Freezing one spin at a time: a lower bound for a 12-site piece of the triangular lattice in the Hubbard model

The sites, with one orbital each, lie on a triangular grid:

   1       2
 3   4   5   6
   7   8   9  10
    11      12

The 21 nearest-neighbour bonds are 3–4–5–6, 7–8–9–10, 1–3, 1–4, 2–5, 2–6, 3–7, 4–7, 4–8, 5–8, 5–9, 6–9, 6–10, 7–11, 8–11, 9–12 and 10–12. The Hamiltonian is H = −t Σ hᵢⱼ + U Σ nᵢ↑nᵢ↓, where hᵢⱼ = Σσ (c†ᵢσ cⱼσ + h.c.) hops along a bond. Here t = 1 and U = 3, so energies are in units of t.

We bound E₀, the lowest energy of this finite lattice model with six electrons, from below using only 12×12 matrices.

Bounds are rounded outwards (lower ones down, upper ones up), unless marked “about”. Gaps and percentages come from the printed numbers.

The one-electron levels are −3.956, −2.782, −1.287, −1.252, −0.192, 0.552, 0.593, 1, 1.517, 1.627, 2 and 2.179, so six free electrons close a shell below a gap of 0.035. Minimizing the one-body part and the interaction separately gives about −16.05. From above, the best determinant found, with Sᶻ = 1, gives −14.085 and a Lanczos vector of spin 1 over 48,400 determinants gives E₀ ≤ −14.485, a correlation energy of 0.400.

Every multiplet has a state with three electrons of each spin. Write H = H↑ + H↓, where H↑ has the up spins' one-body terms and half of the interaction. The down electrons don't move in H↑ (a Falicov–Kimball model), so its minimum is found by freezing them on three sites, raising those by 1.5, and filling the lowest three levels. H↓ has the same minimum. There are 220 patterns, in 110 symmetry classes, and all were bounded in interval arithmetic in <0.01 s. These are the lowest eight and the highest two. A bond is cut if just one of its ends holds a frozen electron.

frozen on | equivalent patterns | bonds cut | moving electrons there | energy ≥
{1, 3, 11} | 2 | 5 | 0.18 | −7.6335
{1, 8, 11} | 2 | 7 | 0.21 | −7.5913
{1, 2, 11} | 2 | 6 | 0.20 | −7.5335
{1, 7, 11} | 2 | 6 | 0.24 | −7.5225
{1, 6, 11} | 2 | 8 | 0.24 | −7.5148
{1, 4, 11} | 2 | 7 | 0.27 | −7.4933
{1, 2, 12} | 2 | 6 | 0.23 | −7.4865
{2, 6, 11} | 2 | 6 | 0.22 | −7.4846
{4, 6, 9} | 2 | 12 | 0.50 | −7.0395
{4, 5, 8} | 2 | 9 | 0.50 | −7.0248

With {1, 3, 11} frozen, the filled levels are −3.861, −2.533 and −1.239, and the next is −0.422. Before rounding, the filled levels add up to the table's first energy, so E₀ ≥ 2×(−7.6335) = −15.2670. That closes 50% of the distance from −16.05 to the upper bound and leaves 196% of the correlation energy.

Nothing yet makes the frozen and the moving electrons share one density, as the two spins do at Sᶻ = 0 in any multiplet. Adding Σ wᵢ(nᵢ↑ − nᵢ↓) to H↑ and subtracting it from H↓ leaves H unchanged, and keeps the halves mirror images. A moving electron now pays wᵢ and a frozen one −wᵢ. The table gives mean densities per spin and site for the pattern above, each rounded on its own, and tuned values of w, with w₁ = 0.

equivalent sites | frozen | moving | trial state | w
1, 12 | 1/2 | 0.19 | 0.23 | 0
2, 11 | 1/2 | 0.20 | 0.22 | −0.05
3, 10 | 1/2 | 0.21 | 0.25 | 0.13
4, 9 | 0 | 0.31 | 0.28 | 0.25
5, 8 | 0 | 0.30 | 0.27 | 0.24
6, 7 | 0 | 0.30 | 0.25 | 0.2

lowest patterns now | bonds cut | filled levels' sum ≥ | Σw over the pattern | energy ≥
{4, 5, 6} | 10 | −6.7492 | 0.69 | −7.4392
{2, 5, 6} | 5 | −7.0481 | 0.39 | −7.4381
{5, 6, 7} | 11 | −6.7979 | 0.64 | −7.4379
{1, 3, 4} | 4 | −7.0569 | 0.38 | −7.4369
{3, 4, 8} | 9 | −6.8168 | 0.62 | −7.4368
{4, 5, 9} | 11 | −6.6919 | 0.74 | −7.4319

So E₀ ≥ 2×(−7.4392) = −14.8784, and the gap shrinks by 50%, to 98% of the correlation energy. For other U and electron numbers N the same steps give:

U | N | a lowest pattern at w = 0 | bonds cut | E₀ ≥ | with tuned w | E₀ ≤ (determinant)
−4 | 6 | {3, 6, 8} | 12 | −21.714 | −21.579 | −19.737
0.5 | 6 | {1, 3, 11} | 5 | −15.859 | −15.769 | −15.684
2 | 6 | {1, 3, 11} | 5 | −15.465 | −15.165 | −14.715
4 | 6 | {1, 3, 11} | 5 | −15.108 | −14.672 | −13.472
8 | 6 | {1, 3, 11} | 5 | −14.700 | −14.185 | −11.331
16 | 6 | {1, 3, 11} | 5 | −14.347 | −13.815 | −9.292
3 | 2 | {1} | 2 | −7.867 | −7.659 | −7.557
3 | 4 | {2, 11} | 4 | −13.201 | −12.624 | −12.322
3 | 8 | {1, 2, 6, 12} | 8 | −15.862 | −15.695 | −14.536
3 | 10 | {1, 4, 6, 7, 12} | 13 | −14.693 | −14.437 | −12.780
3 | 12 | {1, 4, 5, 7, 9, 10} | 14 | −11.806 | −11.371 | −9.403